Weighted cluster bounds for the Hubbard model with exchange on the tetragonal lattice at n = 7/8

Spin-½ electrons move on an infinite three-dimensional lattice. The bond vectors, in the lattice basis, are of two types:
  α (in the layers): (1,0,0), (0,1,0), with t = 1, J = 1
  β (between layers): (0,0,1), with t = 0.3, J = 0.09
Each site has six bonds.

  H = Σ_bonds [−t T_ij + J S_i·S_j] + Σ_sites U d_i,

with T_ij = Σ_σ (c†_iσ c_jσ + h.c.), n_i = n_i↑ + n_i↓, d_i = n_i↑ n_i↓ and S_i the spin at i. Here U = 2. There are n = 7/8 electrons per site, and e is the ground-state energy per site. How well do clusters of 2 to 8 sites bound e from below?

Bounds are rounded outwards (lower ones down, upper ones up), and levels are rounded down unless marked “about”. Unless stated otherwise, gaps and percentages come from the printed numbers.

Single bonds. Sharing each site's terms equally among its bonds writes H − μ Σ n_i, with μ = −1.2, as a sum of two-site operators h.
  α, 2 per cell: h = −T_12 + S_1·S_2 + (1/3)(d_1 + d_2) + 0.2(n_1 + n_2). Its covalent and even ionic singlets form [[−0.35, −2], [−2, 11/15]]. With N = 0 to 4 electrons the lowest levels are 0, −0.8, 23/120 − (1/24)√2473 ≥ −1.8804, −1/15 and 22/15.
  β, 1 per cell: h = −0.3 T_12 + 0.09 S_1·S_2 + (1/3)(d_1 + d_2) + 0.2(n_1 + n_2). Its covalent and even ionic singlets form [[0.3325, −0.6], [−0.6, 11/15]]. The levels are 0, −0.1, −0.0997, 19/30 and 22/15.
A cell has ⟨Σ n_i⟩ = 0.875, so e ≥ 2 × (−1.8804) − 0.1 − 1.2 × 0.875 = −4.9108.

Upper bounds come from trial states. Uncorrelated sites, filled at random so as to minimize just the on-site terms, have energy 0. A Hartree–Fock state in a doubled cell (local spins up to 0.20, hardly any net spin) gives e ≤ −1.4083. Separate rods holding 5/9 of the bonds, in matrix-product states of bond dimension 50, give e ≤ −1.3121. A gap is the distance from a lower bound to −1.4083, relative to the energy 1.4083 gained over the uncorrelated sites.

Anderson's clusters. Averaging a ground state over the lattice's symmetries keeps its energy and gives equivalent terms equal means. So if a cluster operator h has the same total coefficient, for each type of term, as one cell of H − μ Σ n_i, then e − 0.875μ = ⟨h⟩, which is at least the lowest level λ of h over all sectors of particle number and Sᶻ. Each bound has its own best μ, and a cluster's means refer to a mixture of the lowest states of h with the right density. The table gives the lower bound on e when each total is shared equally, and when the shares are optimized. Sites are named by position, so 100 is the site at (1,0,0).
row | sites | shape | bonds | largest sector | equal weights | optimized | gap | seconds
(a) | 000 001 010 | path | 1α 1β | 9 | −4.5916 | −4.0734 | 189% | <0.1
(b) | 000 001 010 011 | 4-ring | 2α 2β | 36 | −3.9395 | −3.9395 | 180% | <0.1
(c) | 000 001 010 100 | star | 2α 1β | 36 | −3.0987 | −2.9948 | 113% | <0.1
(d) | 000 001 010 100 110 | 4-ring, one dangling site | 4α 1β | 100 | −2.5412 | −2.4534 | 74% | 0.2
(e) | 001 010 011 021 111 | star | 3α 1β | 100 | −2.4999 | −2.3740 | 69% | 0.2
(f) | 000 001 010 011 100 110 | two 4-rings | 5α 2β | 400 | −2.7123 | −2.4088 | 71% | 0.5
(g) | 011 101 110 111 121 211 | star | 4α 1β | 400 | −2.1717 | −2.0248 | 44% | 0.5
(h) | 001 010 011 021 101 111 121 | two 4-rings, one dangling site | 7α 1β | 1225 | −2.4623 | −2.2200 | 58% | 2
(i) | 011 101 110 111 112 121 211 | star | 4α 2β | 1225 | −2.1555 | −1.9903 | 41% | 1
(j) | 000 001 010 011 100 101 110 111 | six 4-rings | 8α 4β | 4900 | −2.3502 | −2.3502 | 67% | 2
(k) | 011 021 101 110 111 112 121 211 | 4-ring, four dangling sites | 6α 2β | 4900 | −2.2580 | −1.9820 | 41% | 8
With equal weights (f), (h), (j) and (k) each lose to some smaller cluster. Optimized, (g) with 6 sites beats every equal-weight row. At equal size, optimized (c) beats (b), (e) beats (d), (g) beats (f), (i) beats (h) and (k) beats (j) despite having fewer bonds.

Number the sites as listed, from 1. Row (a) has bonds α 13, β 12. Its optimized weights, at μ = −3.73, round to
  h = −2 T_13 − 0.3 T_12 + 2 S_1·S_3 + 0.09 S_1·S_2 + 1.06 d_1 + 0.03 d_2 + 0.91 d_3 + 1.95 n_1 − 0.11 n_2 + 1.89 n_3.
With 0, 1, 2, … electrons the lowest levels are about 0.00, −0.31, −0.808, −0.810, −0.814, 4.54, 9.46. The proved minimum gives e ≥ −0.8140 − 3.73 × 0.875 ≥ −4.0778. A separate certificate, not shown, has less rounded coefficients, and its own minimum over all particle numbers gives −4.0734.

Row (e) has bonds α 13 34 35, β 23. Its optimized weights, at μ = 0.35, round to
  h = −2(T_13 + T_34 + T_35)/3 − 0.3 T_23 + 2(S_1·S_3 + S_3·S_4 + S_3·S_5)/3 + 0.09 S_2·S_3 − 0.25(d_1 + d_4 + d_5)/3 − 0.01 d_2 + 2.26 d_3 + 0.13(n_1 + n_4 + n_5)/3 + 0.01 n_2 − 0.49 n_3.
The levels are about 0.00, −1.45, −2.684, −2.678, −2.685, −2.680, −2.682, −2.674, −2.674, −1.06, 1.30. The proved minimum gives e ≥ −2.6850 + 0.35 × 0.875 ≥ −2.3788. A separate certificate with less rounded coefficients gives −2.3740.

Row (g) has bonds α 14 24 45 46, β 34. Its optimized weights, at μ = 0.4, round to
  h = −2(T_14 + T_24 + T_45 + T_46)/4 − 0.3 T_34 + 2(S_1·S_4 + S_2·S_4 + S_4·S_5 + S_4·S_6)/4 + 0.09 S_3·S_4 − 0.26(d_1 + d_2 + d_5 + d_6)/4 − 0.01 d_3 + 2.27 d_4 + 0.13(n_1 + n_2 + n_5 + n_6)/4 + 0.01 n_3 − 0.54 n_4.
The levels are about 0.00, −1.34, −2.375, −2.367, −2.376, −2.379, −2.378, −2.371, −2.379, −2.371, −2.372, −1.02, 1.20. The proved minimum gives e ≥ −2.3788 + 0.4 × 0.875 = −2.0288. A separate certificate with less rounded coefficients gives −2.0248.

Row (k) has bonds α 12 15 27 35 57 58, β 45 56. In its certificate, at μ = 0.3, h is the sum over rows of the coefficient times the average of the operators.
operators | equal share | mean at equal shares (uncertified) | optimized coefficient, rounded
T_ij on α bonds, total −2:
  T_12, T_27 | 1/3 | 1.19 | −0.07
  T_15, T_57 | 1/3 | 0.56 | −0.99
  T_35, T_58 | 1/3 | 1.16 | −0.94
d_i, total 2:
  d_1, d_7 | 1/4 | 0.12 | 0.07
  d_2 | 1/8 | 0.17 | 0.08
  d_3, d_8 | 1/4 | 0.04 | −0.12
  d_4, d_6 | 1/4 | 0.01 | 0
  d_5 | 1/8 | 0.18 | 1.97
S_i·S_j on α bonds, total 2:
  S_1·S_2, S_2·S_7 | 1/3 | −0.28 | −0.03
  S_1·S_5, S_5·S_7 | 1/3 | −0.10 | 1.04
  S_3·S_5, S_5·S_8 | 1/3 | −0.17 | 0.99
n_i, total −0.3:
  n_1, n_7 | 1/4 | 1.00 | 0.06
  n_2 | 1/8 | 0.99 | 0
  n_3, n_8 | 1/4 | 0.53 | 0.06
  n_4, n_6 | 1/4 | 1.00 | 0
  n_5 | 1/8 | 0.97 | −0.42
The terms that leave no choice add −0.3(T_45 + T_56)/2 + 0.09(S_4·S_5 + S_5·S_6)/2.
The levels are about 0.00, −1.21, −2.210, −2.239, −2.243, −2.244, −2.246, −2.247, −2.247, −2.247, −2.247, −2.230, −2.18, −2.09, −1.99, −0.63, 1.40. The proved minimum gives e ≥ −2.2473 + 0.3 × 0.875 = −1.9848. A separate certificate with less rounded coefficients gives −1.9820. Equal weights let ⟨T_12⟩ exceed ⟨T_15⟩ by 0.63, and the optimum brings both to about 0.89.

Reweighting (k) gains 0.2760, or 32% of its gap at equal weights. By the unrounded bounds of separate runs, reweighting only T_ij gives 35% of that gain, only S_i·S_j gives 31%, only d_i gives 30% and only n_i gives 8%. Reweighting all but T_ij gives 68%, all but S_i·S_j gives 83%, all but d_i gives 68% and all but n_i gives 95%.

The gap 0.5737 of (k) splits among the terms of H by the difference of their uncertified means:
term | coefficient per site | mean in the bound | in the best trial state | part of the gap
T_ij on α bonds | −2 | 0.8907 | 0.7345 | 0.312
T_ij on β bonds | −0.3 | 0.2394 | 0.1919 | 0.014
d_i | 2 | 0.1062 | 0.1497 | 0.087
S_i·S_j on α bonds | 2 | −0.1686 | −0.0923 | 0.153
S_i·S_j on β bonds | 0.09 | −0.0446 | 0.0392 | 0.008

Result: −1.9820 ≤ e ≤ −1.4083, a gap of 41%. The lower bound comes from the separate certificate for row (k).